⁵⁶Ca in the f7/2–p3/2–p1/2–f5/2 shell model with pairing and quadrupole forces, spin 4

⁵⁶Ca is modelled as 16 neutrons outside an inert ⁴⁰Ca core, in the finite basis of the orbits 0f7/2, 1p3/2, 1p1/2 and 0f5/2 at ε = 0, 2.1, 4 and 6.5 MeV. They interact only through pairing of time-reversed states, with G = 0.4 MeV (so that a J = 0 pair in one orbit gains (j + ½)G), and the force −0.12 MeV·(r₁r₂/b²)² P₂(cos θ₁₂) between distinct nucleons, for oscillator orbitals of length b. Bound E, the lowest of the 99 levels with spin I = 4.

Bounds are rounded outwards (lower ones down, upper ones up). Gaps come from the printed numbers, and each set of other percentages is rounded to sum to 100%, counting any unlisted rest.

Some diagonal elements of the interaction V, in MeV:
p3/2–p3/2, J = 0, 2: −1.29, 0.29
p3/2–p1/2, J = 1, 2: 0.49, 0.10
p3/2–f5/2, J = 1…4: −0.36, −0.01, 0.37, −0.10
p1/2–p1/2, J = 0: −0.40
p1/2–f5/2, J = 2, 3: −0.07, 0.34
f5/2–f5/2, J = 0, 2, 4: −1.76, −0.06, 0.28
Between J = 0 pairs in f7/2, p3/2, p1/2, f5/2, V ≈ [−2.18, −1.74, −0.80, −1.47; −1.74, −1.29, −1.25, −1.10; −0.80, −1.25, −0.40, −1.27; −1.47, −1.10, −1.27, −1.76].

Average over all determinants of (f7/2)⁸ (p3/2)⁴ (p1/2)² (f5/2)². Pair counts times means of the unrounded V are 28·0.0255 for f7/2–f7/2, 32·0.1080 for f7/2–p3/2, 16·0.0116 for f7/2–f5/2, 6·0.0287 for p3/2–p3/2, 8·0.2430 for p3/2–p1/2, 8·0.0240 for p3/2–f5/2, 1·(−0.4000) for p1/2–p1/2, 4·0.1680 for p1/2–f5/2 and 1·0.0311 for f5/2–f5/2, with a mean of 0 for the other 16 pairs. With Σε = 29.4, this centroid, taken without regard to spin, is 36.37.

H is the sum over 120 pairs of V + (ε₁ + ε₂)/15, whose lowest eigenvalues are at least −5.040 (J = 0), −0.986 (J = 2), −0.573 (J = 4), −0.460 (J = 2), −0.310 (J = 0), −0.297 (J = 1), −0.139 (J = 3), −0.112 (J = 4) and 0.026 (J = 6). So E ≥ 120·(−5.040) ≥ −604.80. By Yang's bound one pair state holds at most 16·6/(2·20) = 12/5 pairs, so filling the multiplets gives E ≥ (12/5)·(−5.040) + 12·(−0.986) + (108/5)·(−0.573) + 12·(−0.460) + (12/5)·(−0.310) + (36/5)·(−0.297) + (84/5)·(−0.139) + (108/5)·(−0.112) + 24·0.026 ≥ −48.84.

Minimizing ⟨H⟩ over two-body density matrices that obey necessary conditions gives a lower bound. Coupled to good angular momentum, the matrix has 94 entries, with ⟨I²⟩ = 20 (which fixes the spin only on average). D, Q and G require ⟨O†O⟩ ≥ 0 for O = aa, a†a† and a†a, and T1 and T2 require ⟨O†O + OO†⟩ ≥ 0 for a†a†a† and a†a†a, in blocks labelled by the rank of O. Where a row's optimum clearly violates a block not yet imposed, one is named.
conditions | blocks, largest size | E ≥ | gap | violated eigenvalue | time
D | 7, 8 | −335.40 | 6906% | G(1): −19 | 20 ms
DQ | 14, 8 | 25.98 | 188% | G(1): −0.75 | 30 ms
DG | 15, 13 | 32.65 | 64% | Q(2): −0.22 | 50 ms
DQG | 22, 13 | 34.58 | 29% | T2(1/2): −0.22 | 50 ms
+T1 | 31, 28 | 34.66 | 27% | T2(1/2): −0.16 | 0.2 s
+T2 | 41, 89 | 35.57 | 10% | – | 1 s
From above, diagonalization (298 states, 40 ms) gives 36.12. So 35.57 ≤ E ≤ 36.12 MeV, with the lower bound from the +T2 row, whose own certificate isn't printed. Gaps to that upper bound are shares of 5.38 MeV, the depth of V's lowest eigenvalue.

In the trial state, the DQG certificate's squares make up its gap of 1.54 MeV (G 81%, Q 19%). Of its 8 G blocks, these matter most. Listed, from unrounded values, are the lowest eigenvalue at the DQ optimum, the MeV lost if the block is dropped, its squares' value in the trial state, and the main transitions in its leading square.
block | eigenvalue | loss | value | transitions
(1) | −0.75 | 0.88 | 0.27 | 65% f5/2→f7/2, 11% f5/2→p3/2, 10% p3/2→p3/2
(3) | −0.47 | 0.84 | 0.80 | 25% f5/2→f5/2, 25% f7/2→f7/2, 19% p3/2→f7/2
(2) | −0.47 | 0.17 | 0.18 | 79% f5/2→f7/2, 10% f5/2→p3/2

The orbits' occupations (uncertified), and the number of pairs in the fullest J = 0 state:
optimum | f7/2 | p3/2 | p1/2 | f5/2 | pairs
DQ | 7.12 | 3.45 | 1.25 | 4.18 | 4.44
DQG | 7.81 | 3.68 | 1.63 | 2.88 | 1.53
+T1 | 7.71 | 3.65 | 1.60 | 3.04 | 1.65
+T2 | 7.64 | 3.76 | 1.71 | 2.90 | 1.45
diagonalization | 7.97 | 3.92 | 1.85 | 2.25 | 1.08

With ⟨H⟩ ≤ 36.12 added, the last rung proves that the lowest state has, on average, 7.33 to 8.00 nucleons in f7/2, 3.20 to 4.00 in p3/2, 1.14 to 2.00 in p1/2 and 2.07 to 3.65 in f5/2.